Critical couplings of the tail 1/r³ with interior 1, from Birman–Schwinger traces

In the continuum in three dimensions, H = −∇² − g v(r) (ħ = 1, mass ½), with v(r) = 1 for r < 1 and v(r) = 1/r³ beyond. Bound states with ℓ = 0 appear at couplings g₁ < g₂ < …. Bound the first two from the sums Tₙ = Σⱼ gⱼ⁻ⁿ, then repeat for ℓ = 1 and for ℓ = 2.

Bounds are rounded outwards (lower ones down, upper ones up). Percentages come from the printed numbers.

At zero energy and r < 1 the radial function is f, with f″ + 2f′/r = −g v f and f(0) = 1, and for r > 1 the decaying radial function is h/r, with h″ = −g v h and h(∞) = 1. They match when the Jost function D(g) = f h + (f′h − f h′), at r = 1, vanishes. In f = Σ(−g)ⁿfₙ and h = Σ(−g)ⁿhₙ, each order multiplies by v and then turns r^p into r^(p+2)/((p + 2)(p + 3)) inside, and r^(−p) into r^(2−p)/((p − 2)(p − 1)) outside. With D = Σ(−g)ⁿdₙ:

f₁ = r²/6 and h₁ = 1/(2r), so at r = 1, f₁ = 1/6, f₁′ = 1/3, h₁′ = −1/2
d₁ = 1/2 + 1 = 3/2 = 1.5
f₂ = r⁴/120 and h₂ = 1/(12r²), so at r = 1, f₂ = 1/120, f₂′ = 1/30, h₂′ = −1/6
d₂ = 1/24 + 1/3 + 1/4 = 5/8 = 0.625
f₃ = r⁶/5040 and h₃ = 1/(144r³), so at r = 1, f₃ = 1/5040, f₃′ = 1/840, h₃′ = −1/48
d₃ = 1/720 + 1/40 + 5/72 + 1/36 = 89/720 ≈ 0.1236111
d₄ = 193/13440, d₅ = 1331/1209600, d₆ = 28673/479001600

Decimals are shown rounded, and later steps use unrounded values. D is the determinant Π(1 − g/gⱼ) of a positive kernel, so T₁ = d₁, T₂ = d₁T₁ − 2d₂, and so on by Newton's identities:

T₂ = 9/4 − 5/4 = 1
T₃ = 3/2 − 15/16 + 89/240 = 14/15 ≈ 0.9333333
T₄ = 7/5 − 5/8 + 89/480 − 193/3360 = 1517/1680 ≈ 0.9029762
T₅ ≈ 0.8787037, T₆ ≈ 0.8559971

Positivity means Tₙ^(−1/n) < g₁ < Tₙ₋₁/Tₙ. By Bonferroni's inequalities, the first zero of D cut off at order n is a lower bound for odd n and an upper one for even n. A validated node count gives 1.02626413 < g₁ < 1.02626414, and brackets give each printed bound's relative error, from the middle of that interval.

n | Tₙ^(−1/n) | Tₙ₋₁/Tₙ | zero at order n
1 | 0.66 (36%) | none | 0.66 (36%)
2 | 1.000 (2.6%) | 1.50 (46%) | none
3 | 1.0232 (0.30%) | 1.072 (4.5%) | 1.002 (2.4%)
4 | 1.02584 (0.041%) | 1.0337 (0.72%) | 1.0285 (0.22%)
5 | 1.026198 (0.0064%) | 1.0277 (0.14%) | 1.02614 (0.012%)
6 | 1.026253 (0.0011%) | 1.02653 (0.026%) | 1.0262693 (0.00050%)

Four traces also define a 2×2 Ritz problem, (T₁ − gT₂)(T₃ − gT₄) = (T₂ − gT₃)², or g² − (21225/1606)g + 10080/803 = 0. Its roots G₁ ≈ 1.03011 and G₂ ≈ 12.186 give g₁ ≤ 1.0302, 1.9 times closer than T₃/T₄, and g₂ ≤ 12.19. Taking G₂⁻⁴ ≈ 0.0000453 out of T₄ raises that trace's bound from 1.025843 to g₁ ≥ 1.025855, which removes 2.8% of its error. Taking G₁⁻² ≈ 0.94239 out of T₂ gives g₂ ≥ 4.16, which is 19% below the node count's g₂ ≈ 5.1574.

For ℓ = 1, the divisors are (p + 2)(p + 5) and (p − 2)(p + 1), and D = f h + (f′h − f h′)/3:
f₁ = r²/10 and h₁ = 1/(4r), so at r = 1, f₁ = 1/10, f₁′ = 1/5, h₁′ = −1/4
d₁ = 1/6 + 1/3 = 1/2 = 0.5
f₂ = r⁴/280 and h₂ = 1/(40r²), so at r = 1, f₂ = 1/280, f₂′ = 1/70, h₂′ = −1/20
d₂ = 1/120 + 1/20 + 1/24 = 1/10 = 0.1
f₃ = r⁶/15120 and h₃ = 1/(720r³), so at r = 1, f₃ = 1/15120, f₃′ = 1/2520, h₃′ = −1/240
d₃ = 1/5040 + 1/420 + 7/1200 + 1/360 = 47/4200 ≈ 0.01119048
d₄ = 491/604800
T₂ = 1/4 − 1/5 = 1/20 = 0.05
T₃ = 1/40 − 1/20 + 47/1400 = 3/350 ≈ 0.008571429
T₄ = 3/700 − 1/200 + 47/8400 − 491/151200 = 247/151200 ≈ 0.001633598
Then g² − (41090/869)g + 189000/869 = 0, so 4.974 ≤ g₁ ≤ 5.17 and, from T₃, 9.1 ≤ g₂ ≤ 42.2.

For ℓ = 2, the divisors are (p + 2)(p + 7) and (p − 2)(p + 3), and D = f h + (f′h − f h′)/5:
f₁ = r²/14 and h₁ = 1/(6r), so at r = 1, f₁ = 1/14, f₁′ = 1/7, h₁′ = −1/6
d₁ = 1/10 + 1/5 = 3/10 = 0.3
f₂ = r⁴/504 and h₂ = 1/(84r²), so at r = 1, f₂ = 1/504, f₂′ = 1/126, h₂′ = −1/42
d₂ = 1/280 + 2/105 + 1/60 = 11/280 ≈ 0.03928571
f₃ = r⁶/33264 and h₃ = 1/(2016r³), so at r = 1, f₃ = 1/33264, f₃′ = 1/5544, h₃′ = −1/672
d₃ = 1/15120 + 1/1512 + 3/1960 + 1/1260 = 323/105840 ≈ 0.003051776
d₄ = 83/517440
T₂ = 9/100 − 11/140 = 2/175 ≈ 0.01142857
T₃ = 3/875 − 33/2800 + 323/35280 = 44/55125 ≈ 0.0007981859
T₄ = 22/91875 − 11/24500 + 323/352800 − 83/129360 = 6247/97020000 ≈ 0.00006438879
Then g² − (872361/8452)g + 2328480/2113 = 0, so 11.16 ≤ g₁ ≤ 12.10 and, from T₃, 16.2 ≤ g₂ ≤ 91.2.

In these two cases node counts give g₁ ≈ 5.0062 and 11.356, and g₂ ≈ 12.862 and 23.173, so g₂/g₁ goes from 5.03 to 2.57 and 2.04. Bargmann's 1/T₁ now falls short of g₁ by 60% and 71%, and T₂^(−1/2) by 11% and 18%. These intervals don't order the second ℓ = 0 level and the first ℓ = 2 level, which the node count puts at g ≈ 5.1574 and 11.356.